A strict-correlation bound on the ground state of three electrons hopping on 8 sites of a triangular lattice

A finite lattice model has three spin-polarized electrons, at most one per site. Along two unit vectors at 60°, the sites are A (2,0), B (3,0), C (4,0), D (2,1), E (3,1), F (0,2), G (1,2), H (2,2):

    A B C
     D E
  F G H

The Coulomb pair energy 120/r is rounded to w = 120, 69, 60, 45, 35 at squared distances r² = 1, 3, 4, 7, 12. A uniform field, adding 6 per unit of the first coordinate, gives the rounded site energies v = A 12, B 18, C 24, D 12, E 18, F 0, G 6, H 12. With n_i counting the particles on site i, the Hamiltonian is Ĥ = T + Σ v_i n_i + W, where W is the total repulsion and T hops with amplitude −t = −30 along the bonds AB, AD, BC, BD, BE, CE, DE, DG, DH, EH, FG, GH. E₀ is its lowest eigenvalue.

Bounds are rounded outwards (lower ones down, upper ones up). Gaps come from the printed numbers.

The pair energies are
    B   C   D   E  F   G   H
A 120  60 120  69 60  69  60
B     120 120 120 45  60  69
C          69 120 35  45  60
D             120 69 120 120
E                 45  69 120
F                    120  60
G                        120

Upper bounds. Without hopping, a best configuration (list of occupied sites) is ACF, with repulsion 60 + 60 + 35 = 155 and site energy 36, so E₀ ≤ 191. A trial vector from diagonalizing 56 states gives E₀ ≤ 79.33, with ⟨n⟩ = A 0.16, B 0.26, C 0.65, D 0.31, E 0.17, F 0.86, G 0.24, H 0.35. Gaps are relative to the 111.67 that hopping gains.

Lower bounds. For any potential u, Ĥ = (T + Σ (v_i + u_i) n_i) + (W − Σ u_i n_i). The first part describes free fermions, and is at least the sum of its lowest filled levels, which are rounded down here. The second is classical, and is at least its minimum over the 56 configurations.
1. Take u = 0. The filled levels sum to −89.72 − 35.31 − 4.02 = −129.05. The classical minimum is 155, at ACF (tied with CFH). So E₀ ≥ 25.95 (gap 48%).
2. Take u = −v, which leaves bare hopping. The filled levels sum to −103.96 − 45.29 − 18.55 = −167.80. The classical minimum is 155 + 36 = 191, at ACF (tied with CFH). So E₀ ≥ 23.20 (gap 50%).
3. Take the mean field of the trial occupations, Σ_{j≠i} w_ij ⟨n_j⟩, rounded and shifted: u = (85, 109, 21, 123, 132, 0, 127, 82). The filled levels sum to −8.20 + 9.83 + 49.56 = 51.19. The classical minimum is 207 − 344 = −137, at AEG. So E₀ ≥ −85.81 (gap 148%).
4. Maximize over u, which is Kohn–Sham theory with the strictly correlated functional, and round: u = (6, 19, 0, 38, 33, 1, 34, 20). The filled levels sum to −64.66 − 20.08 + 8.01 = −76.73. The classical minimum is 174 − 40 = 134, at ACG (tied with AEF, AEG, BFH, CDF and CFH). So E₀ ≥ 57.27 (gap 20%).

Before u is rounded, mixtures of the free ground states and of the classical minima share one density, A 0.40, B 0.32, C 0.45, D 0.28, E 0.23, F 0.68, G 0.32, H 0.32 (uncertified). The gap of 22.06 has two sources: the trial vector lies 4.24 above step 4's sum of levels and 17.82 above its classical minimum. Eight of the vector's likeliest configurations are
configuration | repulsion W | Σu | W − Σu above its minimum | probability
CDF | 69 + 35 + 69 = 173 | 39 | 0 | 0.182
CFH | 35 + 60 + 60 = 155 | 21 | 0 | 0.164
BFH | 45 + 69 + 60 = 174 | 40 | 0 | 0.100
ACF | 60 + 60 + 35 = 155 | 7 | 14 | 0.072
CFG | 35 + 45 + 120 = 200 | 35 | 31 | 0.053
BDF | 120 + 45 + 69 = 234 | 58 | 42 | 0.048
CEF | 120 + 35 + 45 = 200 | 34 | 32 | 0.046
EFH | 45 + 120 + 60 = 225 | 54 | 37 | 0.039

Changing the hopping, with u optimized anew and each gap relative to that hopping's gain:
t | E₀ ≥, with u = 0 | E₀ ≥, best u | E₀ ≤ | gap
2 | 168.1 | 189.09 | 189.91 | 75%
8 | 141.8 | 166.86 | 175.65 | 57%
20 | 79.8 | 108.47 | 126.69 | 28%
30 | 25.9 | 57.27 | 79.33 | 20%
80 | −252.1 | −207.62 | −178.59 | 7.9%
200 | −922.9 | −862.41 | −838.89 | 2.3%